A lower bound from overlapping impurity models for a cuboctahedron in the Hubbard model

The 12 sites have one orbital each, and the 24 bonds are 1–2–3, 4–5, 6–7, 8–9–10, 11–12, 1–3, 1–4, 1–5, 2–6, 2–8, 3–9, 3–10, 4–6, 4–7, 5–10, 5–12, 6–8, 7–11, 7–12, 8–11, 9–11 and 10–12. The Hamiltonian is H = −t Σ hᵢⱼ + U Σ nᵢ↑nᵢ↓, where hᵢⱼ = Σσ (c†ᵢσ cⱼσ + h.c.) hops along a bond. Here t = −1 and U = 2, so energies are in units of |t|.

We bound E₀, the lowest energy of this finite lattice model with eight electrons, by writing H as small impurity models plus free electrons.

Bounds are rounded outwards (lower ones down, upper ones up). Gaps and their percentages come from the printed numbers.

The one-electron levels are −2 (five times), 0 (three times), 2 (three times) and 4, so eight free electrons leave an open shell, with eight in the five orbitals at −2. The best determinant found, which breaks spin symmetry with |n↑ − n↓| up to 0.36, gives −13.632 and a Lanczos vector of spin 0 over 245,025 determinants gives E₀ ≤ −14.035. The difference, 0.403, serves as the correlation energy.

Let P be the spin-summed density matrix of free electrons at a temperature τ. For τ = 1, the best of seven tried for single sites, the chemical potential is −1.36 and the occupations, each rounded from its full value, are 1.31 (×5), 0.41 (×3), 0.07 (×3) and 0.01. In P, site i is tied to just one other orbital, its bath fᵢ ∝ Σ Pᵢⱼcⱼ over j ≠ i. Since 2n↑n↓ = (n − 1)² + (n − 1), we take from H, for each site, the two-orbital piece (nᵢ − 1)² − vΣσ(c†ᵢσfᵢσ + h.c.) + a(nᵢ − 1) + b(Σσ f†ᵢσfᵢσ − 1), with fᵢ normalized. What remains has no interaction, and the lowest energies of all the parts add up to a lower bound, although the fᵢ overlap. A piece's lowest energy is taken over all electron numbers. Below, fᵢ is row i of 100P, rounded and without its smallest entries, for the first of the equivalent sites; v, a and b are tuned; and the slack is the piece's mean in the symmetry-averaged trial state less its bound.

sites | fᵢ ∝ | v | a | b | energy ≥ | slack
1, 2, 3, 4, 5, 6, 7, 8, 9, 10, 11, 12 | −26c₂ − 26c₃ − 26c₄ − 26c₅ + 12c₆ + 12c₁₀ + 5c₇ + 5c₈ + 5c₉ + 5c₁₂ − 2c₁₁ | 0.82 | 1.36 | 0.6 | −1.3088 | 0.021

The 12 pieces add up to at least −15.7056. H's one-body matrix less theirs has eigenvalues e = −2.267 (five times), −2.257 (three times), −1.826 (three times) and 0.068, and the remainder is Σ e(n − 1) over those orbitals, plus (U/2)(8 − 12) = −4. With 8 electrons Σ e(n − 1) is at least 5.380, so E₀ ≥ −4 + 5.38 − 15.7056 = −14.3256. The 12 pieces' slacks add up to 0.252, which is 87% of the 0.2906 between this and the upper bound.

With P unrounded, τ sets how far the baths reach. A piece can also be a bond with its baths (orthogonalized to it and each other), any one-body terms and tuned shares of U. Each bound is found and verified in about 0.07 s for sites and 0.2 s for bonds, and gaps are shares of the correlation energy.

τ | neighbours' share of Σ Pᵢⱼ², i ≠ j | E₀ ≥ from 12 sites | gap | E₀ ≥ from 24 bonds | gap
0.1 | 71% | −14.506 | 117% | −14.447 | 102%
0.2 | 71% | −14.505 | 117% | −14.447 | 102%
0.3 | 72% | −14.501 | 116% | −14.443 | 101%
0.5 | 76% | −14.452 | 103% | −14.401 | 91%
0.7 | 82% | −14.382 | 86% | −14.343 | 76%
1 | 88% | −14.311 | 68% | −14.285 | 62%
2 | 97% | −14.399 | 90% | −14.347 | 77%

At τ = 1, the 56 connected triples with their baths (up to six orbitals, 19 s) give E₀ ≥ −14.226, a gap of 47%. Without baths, the bounds and gaps are −16.001 (488%) for sites, −16.001 (488%) for bonds, −16.001 (488%) for triples and −15.666 (405%) for connected sets of four. At best, −14.226 ≤ E₀ ≤ −14.035. At other U, the best of those temperatures give:

U | best determinant | E₀ ≤ | τ | E₀ ≥ from sites | gap | τ | E₀ ≥ from bonds | gap
0.5 | −15.3812 | −15.4111 | 0.7 | −15.4412 | 101% | 0.7 | −15.4397 | 96%
1 | −14.777 | −14.891 | 1 | −14.981 | 79% | 1 | −14.977 | 75%
4 | −11.776 | −12.882 | 1 | −13.630 | 68% | 1 | −13.527 | 58%
8 | −10.058 | −11.754 | 2 | −13.096 | 79% | 2 | −12.828 | 63%